The spin of four strongly repelling electrons on a seven-site cluster with 11 bonds

The seven sites have one orbital each, and the 11 bonds are 1–2–…–7, 1–4, 1–5, 2–5, 3–5 and 5–7. The Hamiltonian is H = −t Σ hᵢⱼ + U Σ nᵢ↑nᵢ↓, where hᵢⱼ = Σσ (c†ᵢσ cⱼσ + h.c.) hops along a bond. Here t = 1, so energies are in units of t.

This finite Hubbard model holds four electrons, and E(S) is its lowest energy with total spin S. Which spin does the ground state have at large U, and from which U on can that be proved?

Each U that suffices for the proof is rounded up, as are bounds marked ≤. Ratios come from the printed numbers.

The one-electron levels are −3.489289, −1.289169, 0 (twice), 1, 1.778457 and 2. The fully polarized state fills the lowest four, for an energy of −4.7785 at any U. Let T be the hopping, P project on states with no doubly occupied site, and Q = 1 − P. At U = ∞ only PTP is left.

S | multiplets in P | in Q | lowest of T | lowest of PTP
0 | 70 | 126 | −9.5569 | −5.5982
1 | 105 | 105 | −8.2677 | −5.2590
2 | 35 | 0 | −4.7785 | −4.7785

The singlet wins at U = ∞, and since that state feels no repulsion, its energy E* ≈ −5.5982 is an upper bound at every U. For another spin, let γ be the height of PTP above E*, and κ the depth of T below E*, so that Q(H − E*)Q ≥ U − κ. With B = QTP, the Schur complement shows that this spin lies above E* once U > κ + ‖B(PTP − E*)⁻¹B†‖, and more crudely once U > κ + ‖B‖²/γ. For S = 1 the crude value is about 2.6695 + 17.10/0.3392. Keeping all of QHQ gives the exact U at which the spin passes E*. Each value is rounded up and verified (0.03 s in all), and covers every larger U. S = 2 has no states in Q, and stays above E*.

S | κ | γ | ‖B‖² | U that suffices: crude | with the resolvent | with all of QHQ
1 | 2.6695 | 0.3392 | 17.10 | 53.1 | 43.5 | 37.9

So the ground state is a singlet for every U ≥ 37.9. The crude test asks for 1.40 times that, and the resolvent for 1.15 times. The singlet's own energy is lower at finite U, and an upper bound found at one U holds for all smaller U. Using it in place of E* extends the proof a step at a time.

from U | E(0) ≤ | first other spin to reach it | proved down to U
37.9 | −6.0086 | 1 | 15.6
15.6 | −6.5018 | 1 | 7.98
7.98 | −7.1061 | 1 | 3.87
3.87 | −7.8888 | 1 | 0.99
0.99 | −8.9889 | none | 0

Together these prove S = 0 for all U ≥ 0. Uncertified values of E(S) − E*, for the spins that depend on U, are:

U | S = 0 | S = 1
1 | −3.386 | −2.287
2 | −2.924 | −1.967
5 | −2.012 | −1.297
10 | −1.284 | −0.722
20 | −0.731 | −0.267
50 | −0.316 | 0.079
100 | −0.162 | 0.206

Other electron numbers N < 7 go the same way. Near ties at U = ∞ are left undecided.

N | E* | other S | κ | γ | ‖B‖² | U with the resolvent | with all of QHQ
2 | −5.5024 (S = 0) | 1 | −0.7239 | 0.7239 | 0.00 | 0 | 0
3 | −6.2849 (S = 1/2) | 3/2 | −1.5064 | 1.5064 | 0.00 | 0 | 0
5 | −4.5016 (S = 3/2) | 1/2 | 5.0553 | 0.0160 | 22.34 | 1147 | 1140
5 | the same | 5/2 | −0.7231 | 0.7231 | 0.00 | 0 | 0
6 | −3.000 (S = 0 or 1, within 0.01) | – | – | – | – | – | –